The monomer–dimer gas on a three-dimensional net with coordination 3 and 5

The infinite net has sites A, B, C and D in each cell (r₁,r₂,r₃). The bonds are A–B(0,−1,0), A–C, A–C(0,0,−1), B–D, B–D(0,0,−1), C–C(1,0,0), C–D, D–D(1,0,0) and their translates, where a bare letter means cell 0. Dimers cover bonds, no two sharing a site, with activity z = 1/2. Bound the pressure p = lim (ln Z)/N per site.

Bounds are rounded outwards (lower ones down, upper ones up). Gaps and percentages come from the printed numbers.

By Heilmann–Lieb the matching polynomial's roots are real, with squares x ≤ 4(5 − 1) = 16. So p is the mean of g(x) = ½ ln(1 + (1/2)x), whose derivatives alternate in sign. By Godsil, ⟨xᵏ⟩ counts closed walks of length 2k on the tree of self-avoiding paths.

From A or B, the paths of 1, 2, … steps number 3, 10, 36, 112, 336, and the closed walks of 2, 4, … steps 3, 3² + 2 + 2×4 = 19, 3³ + 2×3×10 + 2² + 2×4² + 36 = 159, then 1523 and 15711.
From C or D, the paths of 1, 2, … steps number 5, 16, 48, 148, 468, and the closed walks of 2, 4, … steps 5, 5² + 2×2 + 3×4 = 41, 5³ + 2×5×16 + 2×2² + 3×4² + 48 = 389, then 3973 and 42437.
With one ring of 4 bonds per cell, the mean first departs from that on the tree of all non-reversing paths at k = 4: 2750 − 8×1/4 = 2748.

For k = 0, 1, …, the moments mₖ = ⟨xᵏ⟩ begin 1, 4, 30, 274, 2748, 29074, 318351, 3570172. The means of (16 − x)xᵏ begin 12, 34, 206, 1636, 14894, 146833.

A Gauss, Radau or Lobatto rule replaces the spectrum by a few weighted nodes with the same moments up to order K, fixing none, one or both ends of x's range as nodes. The others are the roots of a polynomial that is orthogonal under the weight which vanishes at those ends. The rule integrates a Hermite interpolant of g, whose remainder has one sign, so rules with a node at 0 give lower bounds and the others upper bounds.
K = 1: Lobatto gives (3/4) g(0) + (1/4) g(16), so p ≥ 0.274.
   Gauss gives g(4), so p ≤ 0.550.
K = 2: Radau gives (7/15) g(0) + (8/15) g(15/2), so p ≥ 0.415.
   Radau gives (72/79) g(17/6) + (7/79) g(16) ≈ 0.4021 + 0.0973, so p ≤ 0.500.
K = 3: Lobatto gives (329/824) g(0) + 0.5645 g(103/17) + (49/1352) g(16) ≈ 0 + 0.393 + 0.040, so p ≥ 0.433.
   Gauss, from the roots of x² − 11x + 14, gives 0.6861 g((11 − √65)/2) + 0.3139 g((11 + √65)/2) ≈ 0.189 + 0.275, so p ≤ 0.464.
K = 4: Radau, from the roots of 7x² − 99x + 263, gives (77/263) g(0) + 0.49556 g((99 − √2437)/14) + 0.21166 g((99 + √2437)/14) ≈ 0 + 0.2527 + 0.1948, so p ≥ 0.447.
   Radau, from the roots of 47x² − 451x + 471, gives 0.6260 g(1.193) + 0.35944 g(8.4032) + (77/5287) g(16) ≈ 0.1464 + 0.2964 + 0.0160, so p ≤ 0.459.
K = 5: Lobatto, from the roots of 1099x² − 14115x + 32639, gives 0.2645 g(0) + 0.47944 g(3.025) + 0.25018 g(9.819) + 0.0058371 g(16) ≈ 0 + 0.2208 + 0.2222 + 0.0064, so p ≥ 0.4494.
   Gauss, from the roots of 77x³ − 1341x² + 5665x − 3528, gives 0.4968 g(0.7503) + 0.3494 g(5.440) + 0.1538045 g(11.22494) ≈ 0.07913 + 0.22951 + 0.14527, so p ≤ 0.4540.
K = 6: Radau, from the roots of 2744x³ − 56665x² + 327421x − 459233, gives 0.2126 g(0) + 0.4144 g(2.070) + 0.2557 g(6.957) + 0.1173 g(11.62) ≈ 0 + 0.1472 + 0.1917 + 0.1125, so p ≥ 0.4514.
   Radau, from the roots of 138152x³ − 2227197x² + 8448313x − 4538061, gives 0.45953 g(0.64125) + 0.35342 g(4.7934) + 0.1847 g(10.69) + 0.002319 g(16) ≈ 0.06390 + 0.21608 + 0.17063 + 0.00255, so p ≤ 0.4532.

Gaps are relative to the last row's midpoint, p ≈ 0.452, and some odd K are skipped.
K | p ≥ | p ≤ | gap/p
6 | 0.4514 | 0.4532 | 0.40%
7 | 0.45170 | 0.45243 | 0.16%
8 | 0.45200 | 0.45231 | 0.069%
10 | 0.452107 | 0.452161 | 0.012%
12 | 0.4521253 | 0.4521350 | 0.0021%
14 | 0.4521285 | 0.4521305 | 0.00044%
15 | 0.45212887 | 0.45212967 | 0.00018%
These rules and 15 exact moments took 3 s. The Mayer series begins 1 − 15/8 + 137/24 − 687/32 ≈ −16.64, with growing terms. At K = 8, knowing only x ≤ 32 gives p ≤ 0.45237, and having no ceiling p ≤ 0.45243, which multiply the gap by 1.2 and 1.4.

The covered share of the sites is ρ = ⟨zx/(1 + zx)⟩. Its derivatives in x alternate too, and the rules without the top node are Padé approximants. These are the first few.
ρ ≤ 4z/(1 + 4z) ≤ 0.6667
ρ ≥ 8z/(2 + 15z) ≥ 0.4210
ρ ≤ (4z + 14z²)/(1 + 11z + 14z²) = 0.5500
ρ ≥ (28z + 186z²)/(7 + 99z + 263z²) ≥ 0.4948
ρ ≤ (308z + 3054z² + 3528z³)/(77 + 1341z + 5665z² + 3528z³) ≤ 0.5216
K = 15 gives 0.5133407 ≤ ρ ≤ 0.5133501. The Bethe approximation, which ignores rings, gives p ≈ 0.452074, and that lies 0.012% of p below the lower bound.